Four electrons in a box with a barrier, in one dimension

Four electrons (ħ = m = 1) move in the continuum between hard walls at x = ±8, in the potential v(x) = χ[−0.5, 0.5], where χ is 1 on its interval and 0 elsewhere. They have the softened Coulomb repulsion w(r) = 1/√(r² + 1). E is the lowest singlet, and E′ the lowest triplet.

Bounds, including those on w, one-electron levels and Onsager's cost, are rounded outwards (lower ones down, upper ones up). Gaps and the percentage recovered come from the printed numbers.

The lowest one-electron levels are:
orbital | free wavenumber | energy to first order in v | certified at least
1 | (1/16)π | 0.019 + 0.125 | 0.065
2 | (1/8)π | 0.077 + 0.002 | 0.078
3 | (3/16)π | 0.173 + 0.121 | 0.263
4 | (1/4)π | 0.308 + 0.006 | 0.313
5 | (5/16)π | 0.482 + 0.115 | 0.595
6 | (3/8)π | 0.694 + 0.013 | 0.705
Dropping w gives E ≥ 2 × 0.065 + 2 × 0.078 = 0.286, and w ≥ w(16) ≥ 0.062 for each of six pairs raises that to 0.658.

Onsager: w is positive definite, so the four electrons with countercharges 0.8, 0.9, 0.9 and 0.8 at −5.75, −2.75, 2.75 and 5.75 have energy ≥ 0, self-terms included. In place of their repulsion, v gains 0.8w(|x + 5.75|) + 0.9w(|x + 2.75|) + 0.9w(|x − 2.75|) + 0.8w(|x − 5.75|), at a cost of ½(4 + 0.8² + 0.9² + 0.9² + 0.8²)w(0) + 1.44w(3) + 0.81w(5.5) + 1.44w(8.5) + 0.64w(11.5) ≤ 4.274. The new levels give E ≥ 2 × 1.246 + 2 × 1.272 − 4.274 = 0.762, recovering 31% of w's effect (about 1.53).

A preliminary trial state gives E ≤ 1.82. Bazley's inequality w ≥ P[P(w + c)⁻¹P]⁻¹P − c holds for any projection P and shift c > 0. If P keeps the orbital products with energy under the cutoff 1.82 + 6c, all others stay at or above 1.82, and a finite matrix gives the bound. Projected singly, the pairs in the orbitals (1,1,2,2), even or odd under exchange, would trade means for harmonic means:
pair | number | ⟨w⟩ | 1/⟨1/(w + 0.02)⟩ − 0.02
(1,1) even | 1 | 0.365 | 0.217
(1,2) odd | 3 | 0.364 − 0.222 ≈ 0.142 | 0.130
(1,2) even | 1 | 0.364 + 0.222 ≈ 0.586 | 0.473
(2,2) even | 1 | 0.368 | 0.205
First order is about 0.286 + 0.365 + 3 × 0.142 + 0.586 + 0.368 ≈ 2.031. The cutoff 1.94 keeps 139 singlets and gives 1.808. The best trial state's main configurations in the first eight orbitals have these uncertified weights.
orbitals | energy | in that matrix's lowest state | in the best trial state
(1,1,2,2) | 2 × 0.065 + 2 × 0.078 = 0.286 | 0.6498 | 0.6400
(1,2,3,4) | 0.065 + 0.078 + 0.263 + 0.313 = 0.719 | 0.0806 | 0.0838
(1,2,2,5) | 0.065 + 2 × 0.078 + 0.595 = 0.816 | 0.0390 | 0.0389
(1,1,2,6) | 2 × 0.065 + 0.078 + 0.705 = 0.913 | 0.0353 | 0.0358
(1,1,2,4) | 2 × 0.065 + 0.078 + 0.313 = 0.521 | 0.0301 | 0.0288
(1,2,2,3) | 0.065 + 2 × 0.078 + 0.263 = 0.484 | 0.0289 | 0.0274
(1,1,3,3) | 2 × 0.065 + 2 × 0.263 = 0.656 | 0.0250 | 0.0261
all others | – | 0.1113 | 0.1192

Rayleigh–Ritz gives upper bounds, and gaps are relative to w's effect, 1.53.
c | cutoff | states | lower | upper | gap | time
0.02 | 1.94 | 139 | 1.8086 | 1.8139 | 0.35% | 0.21 s
0.2 | 3.02 | 392 | 1.8110 | 1.8123 | 0.085% | 0.44 s
0.5 | 4.82 | 1145 | 1.81175 | 1.81201 | 0.017% | 2.0 s
At the fixed cutoff 3.02, c = 0.01 gives 1.81058, c = 0.1 gives 1.81085, c = 0.2 gives 1.81105 and c = 0.22 gives only the omitted states' 3.02 − 6 × 0.22 = 1.7. Altogether 1.81175 ≤ E ≤ 1.81201.

The same method encloses the other states.
state | bound without w | main orbitals and weight | lower | upper | minus E
lowest triplet | 0.471 | (1,1,2,3), 46% | 1.87694 | 1.87721 | [0.06493, 0.06546]
lowest quintet | 0.719 | (1,2,3,4), 91% | 1.949122 | 1.949174 | [0.137112, 0.137424]
The ratio of the quintet's excitation energy to the triplet's lies in [2.094, 2.117].

Other repulsions give:
w | E | E′ − E
0.1/√(r² + 1) | [0.46039, 0.46049] | [0.17532, 0.17569]
0.25/√(r² + 1) | [0.70896, 0.70926] | [0.15312, 0.15413]
0.5/√(r² + 1) | [1.1000, 1.1013] | [0.11603, 0.11833]
1.5/√(r² + 1) | [2.45308, 2.45341] | [0.03634, 0.03744]